The monomer–dimer gas on a two-dimensional net with coordination 2 and 4

The infinite net has sites A, B and C in each cell (r₁,r₂). The bonds are A–A(0,1), A–B, A–B(−1,0), B–C, B–C(1,−1) and their translates, where a bare letter means cell 0. Dimers cover bonds, no two sharing a site, with activity z = 1/4. Bound the pressure p = lim (ln Z)/N per site.

Bounds are rounded outwards (lower ones down, upper ones up). Gaps and percentages come from the printed numbers.

By Heilmann–Lieb the matching polynomial's roots are real, with squares x ≤ 4(4 − 1) = 12. So p is the mean of g(x) = ½ ln(1 + (1/4)x), whose derivatives alternate in sign. By Godsil, ⟨xᵏ⟩ counts closed walks of length 2k on the tree of self-avoiding paths.

From A, the paths of 1, 2, … steps number 4, 12, 28, 68, 168, and the closed walks of 2, 4, … steps 4, 4² + 4×3 = 28, 4³ + 2×4×12 + 4×3² + 28 = 224, then 1908 and 16884.
From B, the paths of 1, 2, … steps number 4, 8, 24, 60, 144, and the closed walks of 2, 4, … steps 4, 4² + 2×3 + 2×1 = 24, 4³ + 2×4×8 + 2×3² + 2×1² + 24 = 172, then 1364 and 11520.
From C, the paths of 1, 2, … steps number 2, 6, 14, 42, 104, and the closed walks of 2, 4, … steps 2, 2² + 2×3 = 10, 2³ + 2×2×6 + 2×3² + 14 = 64, then 470 and 3766.
With one ring of 5 bonds per cell, the mean first departs from that on the tree of all non-reversing paths at k = 5: 32180/3 − 10×1/3 = 32170/3.

For k = 0, 1, …, the moments mₖ = ⟨xᵏ⟩ begin 1, 10/3, 62/3, 460/3, 3742/3, 32170/3, 286760/3, 2621510/3. The means of (12 − x)xᵏ begin 26/3, 58/3, 284/3, 1778/3, 12734/3, 99280/3.

A Gauss, Radau or Lobatto rule replaces the spectrum by a few weighted nodes with the same moments up to order K, fixing none, one or both ends of x's range as nodes. The others are the roots of a polynomial that is orthogonal under the weight which vanishes at those ends. The rule integrates a Hermite interpolant of g, whose remainder has one sign, so rules with a node at 0 give lower bounds and the others upper bounds.
K = 1: Lobatto gives (13/18) g(0) + (5/18) g(12), so p ≥ 0.192.
   Gauss gives g(10/3), so p ≤ 0.304.
K = 2: Radau gives (43/93) g(0) + (50/93) g(31/5), so p ≥ 0.251.
   Radau gives (338/381) g(29/13) + (43/381) g(12) ≈ 0.197 + 0.078, so p ≤ 0.275.
K = 3: Lobatto gives (335/852) g(0) + 0.55584 g(142/29) + (21/412) g(12) ≈ 0 + 0.22216 + 0.03533, so p ≥ 0.2574.
   Gauss, from the roots of 43x² − 380x + 378, gives 0.6656 g(1.142) + 0.3344 g(7.695) ≈ 0.0836 + 0.1794, so p ≤ 0.2630.
K = 4: Radau, from the roots of 189x² − 2225x + 5101, gives 0.3118 g(0) + 0.47380 g(3.1189) + 0.214433 g(8.65363) ≈ 0 + 0.13656 + 0.12348, so p ≥ 0.2600.
   Radau, from the roots of 1005x² − 7439x + 5617, gives 0.5895 g(0.8535) + 0.3845 g(6.549) + 0.026042 g(12) ≈ 0.0570 + 0.1864 + 0.0181, so p ≤ 0.2615.
K = 5: Lobatto, from the roots of 5617x² − 58405x + 113793, gives 0.2847 g(0) + 0.441869 g(2.59695) + 0.26081 g(7.8009) + 0.012605 g(12) ≈ 0 + 0.110536 + 0.141083 + 0.008737, so p ≥ 0.26035.
   Gauss, from the roots of 4771x³ − 67615x² + 229939x − 100640, gives 0.47388 g(0.51197) + 0.370755 g(4.4959) + 0.155369 g(9.1642) ≈ 0.02854 + 0.13964 + 0.09254, so p ≤ 0.26072.
K = 6: Radau, from the roots of 25160x³ − 426833x² + 2039765x − 2427097, gives 0.2436 g(0) + 0.362585 g(1.78898) + 0.276324 g(5.67650) + 0.1174956 g(9.499262) ≈ 0 + 0.067017 + 0.122053 + 0.071457, so p ≥ 0.260527.
   Radau, from the roots of 291589x³ − 3758800x² + 11287618x − 4062611, gives 0.436059 g(0.415573) + 0.3654224 g(3.917861) + 0.1922284 g(8.557312) + 0.006290514 g(12) ≈ 0.0215507 + 0.1247601 + 0.1099555 + 0.0043603, so p ≤ 0.260627.

Gaps are relative to the last row's midpoint, p ≈ 0.261, and K = 9 is skipped.
K | p ≥ | p ≤ | gap/p
6 | 0.260527 | 0.260627 | 0.038%
7 | 0.260550 | 0.260578 | 0.011%
8 | 0.2605631 | 0.2605706 | 0.0029%
10 | 0.26056581 | 0.26056642 | 0.00023%
11 | 0.26056595 | 0.26056613 | 6.9×10⁻⁵%
These rules and 16 exact moments took 0.6 s. The Mayer series begins 5/12 − 31/96 + 115/288 − 1871/3072 ≈ −0.1160, with growing terms from the second on. Over a range of z, K = 8 gives:
z | p ≥ | p ≤
1/16 | 0.088546 | 0.088547
1/8 | 0.156660 | 0.156661
1/4 | 0.260563 | 0.260571
1/2 | 0.40476 | 0.40490
1 | 0.5881 | 0.5894
5/2 | 0.8800 | 0.8899

The covered share of the sites is ρ = ⟨zx/(1 + zx)⟩. Its derivatives in x alternate too, and the rules without the top node are Padé approximants. These are the first few.
ρ ≤ 10z/(3 + 10z) ≤ 0.4546
ρ ≥ 50z/(15 + 93z) ≥ 0.3267
ρ ≤ (430z + 1134z²)/(129 + 1140z + 1134z²) ≤ 0.3679
ρ ≥ (1890z + 10532z²)/(567 + 6675z + 15303z²) ≥ 0.3542
ρ ≤ (47710z + 380348z² + 301920z³)/(14313 + 202845z + 689817z² + 301920z³) ≤ 0.3582
K = 11 gives 0.3571214 ≤ ρ ≤ 0.3571237. The Bethe approximation, which ignores rings, gives p ≈ 0.2605737, and that lies 0.0029% of p above the upper bound.